Choosing moments to bound the energy of the pentadienyl radical in the Pariser–Parr–Pople model

The molecule is C₅H₇, with the SMILES [CH2]C=CC=C. Its five carbons, numbered in that order, have one π orbital each, and the four bonds are 1–2–3–4–5. The Hamiltonian is H = −t Σ hᵢⱼ + U Σ nᵢ↑nᵢ↓ + Σ Vᵢⱼ(nᵢ − 1)(nⱼ − 1), where hᵢⱼ = Σσ (c†ᵢσ cⱼσ + h.c.) hops along a bond. Here t = 2.4 eV and U = 11.13 eV. The geometry is idealized as flat, with bonds of 1.4 Å and 120° angles; 1–2–3–4 and 2–3–4–5 are trans. The last sum has each pair of atoms once. At r Å apart, Vᵢⱼ is the Mataga–Nishimoto form U/(1 + Ur/14.4) rounded to 0.01 eV, which at the shortest distances gives 5.35 eV at 1.40 Å, 3.87 eV at 2.425 Å and 2.88 eV at 3.70 Å.

E₀ is the lowest energy of this finite lattice model with five π electrons. Which of 11 families of constraints raise a lower bound on it most cheaply?

Bounds are rounded outwards (lower ones down, upper ones up). Unless stated otherwise, gaps and percentages come from the printed numbers.

The Hückel levels are ±4.157, ±2.400 and 0 eV, so five free electrons leave an open shell, with one in the orbital at 0 eV, at a total of −13.11 eV. With the interaction, the best determinant found gives E₀ ≤ −6.7704 eV, and a numerical eigenvector of spin 1/2 over 100 determinants gives E₀ ≤ −7.7081 eV. Their difference, 0.9377 eV, serves as the correlation energy.

A ground state chosen with total Sᶻ = ½ makes the matrix ⟨A†B⟩ positive semidefinite for A, B in any list of operators, and has ⟨A†(Σnᵢ − 5)⟩ = ⟨A†(Sᶻ − ½)⟩ = 0, so the least ⟨H⟩ under these conditions is a lower bound. The first list has 1, cᵢσ, nᵢ, nᵢ↑nᵢ↓, cᵢ↑cᵢ↓, the spins Sᵢ and their adjoints. Operators that lead to an impossible sector are set to annihilate the state. Averaging over particle–hole conjugation and the symmetry (1↔5, 2↔4) leaves 52 unknown moments, and the bound is −13.1139 eV, which up to rounding is no better than dropping the interaction. No state has the optimal moments found. They make atom 2 empty, single and double with probabilities p₀ = 0.000, p₁ = 1.000 and p₂ = 0.000, for which Cauchy–Schwarz limits √(⟨h₁₂⟩² + ⟨h₂₃⟩²) to √(8p₁)(√p₀ + √p₂) = 0.00, yet they have √(1.577² + 1.155²) = 1.95.

At atom 2 the equations of motion are
  [c₂↑, H] = −2.4c₁↑ − 2.4c₃↑ + 11.13n₂↓c₂↑ + φc₂↑,
  [n₂↓c₂↑, H] = 11.13n₂↓c₂↑ + φn₂↓c₂↑ − 2.4(n₂↓c₁↑ − S⁻₂c₁↓ + c†₁↓c₂↑c₂↓) − 2.4(n₂↓c₃↑ − S⁻₂c₃↓ + c†₃↓c₂↑c₂↓),
where φ = 5.35(n₁ − 1) + 5.35(n₃ − 1) + 3.87(n₄ − 1) + 2.88(n₅ − 1) is the potential of the other atoms.
They suggest some of these 11 candidates, each taken together with adjoints, spin-rotated images and i ↔ j:
- Hubbard operators: nᵢ↓cᵢ↑ on the 5 atoms
- bond hops: c†ᵢσ cⱼσ′ on the 4 bonds
- bond pairs: cᵢσ cⱼσ′ on the 4 bonds
- spin-dressed electrons: Sᶻᵢcⱼ↑ + S⁻ᵢcⱼ↓ on the 4 bonds
- charge-dressed electrons: nᵢcⱼ↑ on the 4 bonds
- pair-dressed holes: c†ⱼ↓cᵢ↑cᵢ↓ on the 4 bonds
- spin-3/2 operators: S⁺ᵢcⱼ↓ on the 4 bonds
- electron triples: cᵢ↑cᵢ↓cⱼ↑ on the 4 bonds
- distant spin dressings: Sᶻᵢcₖ↑ + S⁻ᵢcₖ↓ on the 3 pairs i, k two bonds apart
- distant charge dressings: nᵢcₖ↑ on the 3 pairs i, k two bonds apart
- three-site density matrices: ρ ⪰ 0 on the 3 connected triples

Each round tries every candidate left. The table gives the share of the remaining gap that it closes, and in brackets the moments that it adds. Of those that close at least 2% and a third of the round's largest share, the best per added moment is kept. A row ends when its family is kept. We stop after six rounds. Figures for sets whose bounds aren't printed use unrounded values.

candidate | round 1 | round 2 | round 3 | round 4 | round 5 | round 6
Hubbard operators | 85% (16)
bond hops | 95% (48) | 73% (44)
bond pairs | 70% (22) | 7% (18) | 6% (12) | 10% (12) | 0.1% (12) | 0.3% (12)
spin-dressed electrons | 0% (34) | 36% (40) | 43% (32)
charge-dressed electrons | 62% (31) | 59% (37) | 9% (32) | 44% (45)
pair-dressed holes | 55% (28) | 17% (36) | 17% (32) | 39% (48) | 34% (60) | 48% (66)
spin-3/2 operators | 0% (48) | 5% (54) | 6% (44) | 22% (52) | 26% (64) | 29% (67)
electron triples | 0% (23) | 23% (19) | 1% (17) | 0.1% (15) | 0% (15) | 0% (15)
distant spin dressings | 0% (21) | 22% (25) | 14% (20) | 20% (35) | 20% (43) | 35% (41)
distant charge dressings | 14% (21) | 30% (25) | 3% (20) | 14% (38) | 22% (36)
three-site density matrices | 97% (150) | 83% (139) | 68% (119) | 58% (106) | 52% (92) | 49% (89)

round | added | moments | largest block | seconds for the kept set | E₀ ≥ | gap/correlation energy
1 | Hubbard operators | 68 | 6 | 0.08 | −8.5292 | 88%
2 | bond hops | 112 | 10 | 0.09 | −7.9309 | 24%
3 | spin-dressed electrons | 144 | 10 | 0.2 | −7.8351 | 14%
4 | charge-dressed electrons | 189 | 14 | 0.2 | −7.7794 | 7.6%
5 | distant charge dressings | 225 | 16 | 0.2 | −7.7635 | 5.9%
6 | distant spin dressings | 266 | 19 | 0.4 | −7.7441 | 3.8%

The spin-dressed electrons work together with the Hubbard operators: they raise the bound by under 0.001 eV in round 1, but by 0.294 eV in round 2. Once the Hubbard operators are in, the gain from three-site density matrices falls from 5.254 eV to 0.679 eV. Leaving one family out of the final set multiplies its gap by 4.1 (Hubbard operators), 1.04 (bond hops), 3.7 (spin-dressed electrons), 2.5 (charge-dressed electrons), 1.58 (distant charge dressings) and 1.54 (distant spin dressings).

Here are some uncertified moments of the optima found, beside the symmetry-averaged trial state's. Some spin correlations are left out.

moment | round 1 | round 2 | round 6 | trial state
⟨n₁↑n₁↓⟩ | 0.087 | 0.098 | 0.103 | 0.104
⟨n₂↑n₂↓⟩ | 0.154 | 0.137 | 0.149 | 0.150
⟨n₃↑n₃↓⟩ | 0.130 | 0.123 | 0.128 | 0.129
⟨h₁₂⟩ | 1.333 | 1.341 | 1.378 | 1.391
⟨h₂₃⟩ | 1.119 | 1.054 | 1.016 | 1.004
⟨S₁·S₂⟩ | – | – | −0.397 | −0.401
⟨S₂·S₃⟩ | – | – | −0.232 | −0.224

The mean occupations per one-electron orbital, each rounded on its own, are:

level | round 1 | round 2 | round 6 | trial state
−4.157 | 1.951 | 1.910 | 1.907 | 1.908
−2.400 | 1.804 | 1.820 | 1.823 | 1.823
0.000 | 1.000 | 1.000 | 1.000 | 1.000
2.400 | 0.196 | 0.180 | 0.177 | 0.177
4.157 | 0.049 | 0.090 | 0.093 | 0.092

With the multipliers checked in interval arithmetic, the families kept give −7.7441 ≤ E₀ ≤ −7.7081 eV. For the plain Hubbard model on the same graph, in units of t, here is the bracket with the first list and Hubbard operators, and the share of it that one more family closes.

model | Hubbard, U = 1t | Hubbard, U = 2t | Hubbard, U = 4t
E₀ ≤ | −4.402 | −3.554 | −2.417
E₀ ≥ | −4.447 | −3.688 | −2.663
bond hops | 36% | 38% | 31%
bond pairs | 0% | 0% | 0%
spin-dressed electrons | 65% | 70% | 70%
charge-dressed electrons | 51% | 45% | 32%
pair-dressed holes | 39% | 34% | 24%
spin-3/2 operators | 10% | 9% | 7%
electron triples | 0% | 0% | 0%
distant spin dressings | 39% | 39% | 33%
distant charge dressings | 22% | 14% | 6%
three-site density matrices | 68% | 77% | 86%